Weighted clusters for the mixed-spin (1/2, 1) XXZ model on the triangular kagome lattice, J = (−1, 0.4), Δ = −0.25

Spins 1/2 (A sites) and 1 (B sites) sit on the infinite triangular kagome lattice (a kagome lattice with a small triangle set into each triangle). Its 2D cell has nine sites (A1 to A3, B1 to B6), and B5(0,−1) is B5 shifted by (0,−1) cells. Each cell's 18 bonds form two symmetry classes:
class 1, J₁ = −1: A1–B1, A1–B3, A1–B5(0,−1), A1–B6(0,−1), A2–B1, A2–B2, A2–B4, A2–B5, A3–B2, A3–B3, A3–B4(−1,0), A3–B6(−1,0) (making a connected net)
class 2, J₂ = 0.4: B1–B2, B1–B3, B2–B3, B4–B5, B4–B6, B5–B6 (making triangles)
H = Σ J (SˣᵢSˣⱼ + SʸᵢSʸⱼ + Δ SᶻᵢSᶻⱼ) counts each bond once, with Δ = −0.25 and ħ = 1. Bound the ground-state energy per site, e.

Bounds are rounded outwards (lower ones down, upper ones up), and the levels in the term-by-term sum down. Unless stated otherwise, gaps and percentages come from the printed numbers.

Let t₁, t₂ be the means of ⟨SˣSˣ + SʸSʸ⟩ over each class and z₁, z₂ those of ⟨SᶻSᶻ⟩ over each class. Then e = −(4/3)t₁ + (4/15)t₂ + (1/3)z₁ − (1/15)z₂. One bond splits by its total Sᶻ, with levels −0.0625 ± √(129/256), 0.125 in class 1; 0.05 ± √0.3225, 0.1, −0.4, 0.4, −0.1 in class 2. Term by term, e ≥ −(4/3) × 0.7724 − (2/3) × 0.5179 > −1.3752.

Any state bounds e from above. These repeat a unit along the given cell vectors, perhaps with commuting or disjoint gates on top, so that interval arithmetic can evaluate them on the infinite lattice.
optimized unit | repeated by | e ≤
nine unentangled spins | (1,0) (0,1) | −0.4666
nine spins with 18 commuting gates exp(−iθSᶻSᶻ), one a bond, in local axes | (1,0) (0,1) | −0.5083
one 9-site cluster | (1,0) (0,1) | −0.5084
one 9-site cluster joined by two 3-site gates | (1,0) (0,1) | −0.5257

For Anderson's cluster bound, spread one cell's total couplings, −12 for t₁, 2.4 for t₂, 3 for z₁ and −0.6 for z₂, over the matching terms in a cluster, to make an operator W. Averaged over its symmetry copies, ⟨W⟩ = 9e in the ground state, so e ≥ λ/9 for its lowest eigenvalue λ. The weights can be tuned, and other terms added with weights that cancel over equivalent places, since neither changes that average. These are six of 44 clusters tried with tuned weights, each the best trade-off of bound and simplicity in its size range, except III, picked as a weaker contrast:
I, A1 with three of its four neighbours: A1, B1, B3, B5(0,−1)
II, A1 with its four neighbours: A1, B1, B3, B5(0,−1), B6(0,−1)
III, a class-2 triangle with its three neighbours: B1, B2, B3, A1, A2, A3
IV, A1 with its four neighbours and two further sites: A1, B1, B3, B5(0,−1), B6(0,−1), B2, A2
V, a class-1 bond with its five neighbours and two further sites: A1, B1, B3, B2, A2, B6(0,−1), B5(0,−1), A3, A3(1,−1)
VI, A1 with its four neighbours and six further sites: A1, B1, B3, B5(0,−1), B6(0,−1), B2, B4(0,−1), A2, A3, A2(0,−1), A3(1,−1)

The table has certified lower bounds on e, with the number of free weights in brackets. The gap is from a row's best bound to the best trial state's energy, relative to that energy's magnitude, 0.5257.
cluster | sites | bonds by class | equal weights | tuned weights | added one- and two-site terms | added three-site terms | gap | seconds
I | 4 | 3+1 | −0.7148 | −0.6340 (4) | −0.6325 (6) | −0.6206 (12) | 18% | 0.2
II | 5 | 4+2 | −0.5681 | none free | none free | none free | 8.1% | 0.2
III | 6 | 6+3 | −0.6450 | none free | none free | none free | 23% | 0.1
IV | 7 | 6+4 | −0.6507 | −0.5579 (16) | −0.5568 (34) | −0.5551 (115) | 5.6% | 10
V | 9 | 9+4 | −0.6380 | −0.5555 (22) | −0.5532 (58) | not run | 5.2% | 6
VI | 11 | 12+6 | −0.6049 | −0.5521 (6) | −0.5508 (12) | not run | 4.8% | 12
On VI, tuned weights close 67% of the gap from −0.6049 and added one- and two-site terms 1.6%. The 5 sites of II beat the 6 of III by 0.0769.

Number the sites of VI from 1 to 11. Each row's terms share its weight evenly.
for | terms | equal weight | mean in a ground state of that W | tuned weight
t₁ | 1–2, 1–3, 1–4, 1–5 | −4 | 0.322 | −9.89
t₁ | 2–8, 3–9, 4–10, 5–11 | −4 | 0.458 | −1.12
t₁ | 6–8, 6–9, 7–10, 7–11 | −4 | 0.431 | −0.99
t₂ | 2–3, 4–5 | 0.8 | 0.090 | 1.83
t₂ | 2–6, 3–6, 4–7, 5–7 | 1.6 | 0.248 | 0.57
z₁ | 1–2, 1–3, 1–4, 1–5 | 1 | −0.218 | 3.17
z₁ | 2–8, 3–9, 4–10, 5–11 | 1 | −0.267 | 0.08
z₁ | 6–8, 6–9, 7–10, 7–11 | 1 | −0.249 | −0.25
z₂ | 2–3, 4–5 | −0.2 | 0.590 | −0.35
z₂ | 2–6, 3–6, 4–7, 5–7 | −0.4 | 0.539 | −0.25
Equal weights let t₁ be 0.322 on 1–2 but 0.458 on the equivalent 2–8. Tuning gives these two terms the weights −2.5 and −0.28, and both means become 0.329 in a mixture of the tuned W's lowest states. For total Sᶻ = 1/2, 3/2, 5/2, 7/2, 9/2, W's lowest levels are −4.9699, −4.9667, −4.9680, −4.9566, −4.8460, and no other sector goes below the least of them. With these rounded weights, interval Cholesky factorization proves W ≥ −4.9700, so e ≥ −0.5523. The table's −0.5521 comes from a separate certificate, with the weights tuned to seven decimals.

That optimum still tells apart operators that the lattice makes equivalent. Added terms equalize the sets (a), (b) and (c) in turn, each the best of up to four tried, using three of the six further free weights.
set | added terms | mean just before its turn | weight
(a) | (Sᶻ₂)²(Sᶻ₃)², (Sᶻ₄)²(Sᶻ₅)² | 0.213 | −0.42
(a) | (Sᶻ₂)²(Sᶻ₆)², (Sᶻ₃)²(Sᶻ₆)², (Sᶻ₄)²(Sᶻ₇)², (Sᶻ₅)²(Sᶻ₇)² | 0.248 | 0.42
(b) | (Sᶻ₂)², (Sᶻ₃)², (Sᶻ₄)², (Sᶻ₅)² | 0.508 | 0.16
(b) | (Sᶻ₆)², (Sᶻ₇)² | 0.428 | −0.16
(c) | SˣSˣ + SʸSʸ on 1–6, 1–7 | −0.127 | 0.06
(c) | SˣSˣ + SʸSʸ on 2–9, 3–8, 4–11, 5–10 | −0.173 | −0.06
The ten earlier weights are now −9.86, −1.12, −1.02, 1.84, 0.56, 3.31, −0.1, −0.21, −0.23, −0.37. With this rounding, W ≥ −4.9596, so e ≥ −0.5511, a gain of 0.0012. With unrounded weights, the three steps bring 29.7%, 56.7% and 13.6% of the gain. The table's −0.5508 comes from a separate certificate, with all twelve free weights tuned to seven decimals.

The best lower bound is the table's entry for VI with added one- and two-site terms, whose certificate isn't printed. So −0.5508 ≤ e ≤ −0.5257, which is 0.0591 to 0.0842 below the unentangled state's −0.4666. Diagonalizing 9 sites with periods (1,0) (0,1) gives an uncertified −0.5448.
uncertified mean | optimum of cluster VI | best trial state | difference × coefficient in e
t₁ | 0.3428 | 0.2956 | 0.0629
t₂ | −0.1948 | −0.2842 | −0.0238
z₁ | −0.1120 | −0.1363 | −0.0081
z₂ | 0.0664 | 0.1545 | −0.0059
The last column adds up to 0.0251, which is cluster VI's gap.

Retuning cluster V, without added terms, at other values of Δ gives these bounds, beside its uncertified means:
Δ | e ≥ | t₁ | t₂ | z₁ | z₂
−0.85 | −0.9355 | 0.20 | 0.03 | −0.42 | 0.91
−0.65 | −0.7818 | 0.24 | 0.05 | −0.38 | 0.87
−0.45 | −0.6441 | 0.28 | 0.05 | −0.31 | 0.80
−0.05 | −0.5324 | 0.31 | −0.41 | −0.09 | −0.10
0.15 | −0.5179 | 0.30 | −0.46 | −0.08 | −0.16
0.55 | −0.5050 | 0.27 | −0.53 | −0.04 | −0.20
Used as a trial state at another Δ, the original ground state has energy e + (−(4/3)z₁ + (4/15)z₂)(Δ + 0.25), which can't be below that row's bound. Since e ≤ −0.5257, Δ = 0.55 gives −(4/3)z₁ + (4/15)z₂ ≥ (−0.5050 + 0.5257)/0.8 ≥ 0.025 and Δ = −0.45 gives −(4/3)z₁ + (4/15)z₂ ≤ (−0.6441 + 0.5257)/(−0.2) ≤ 0.592.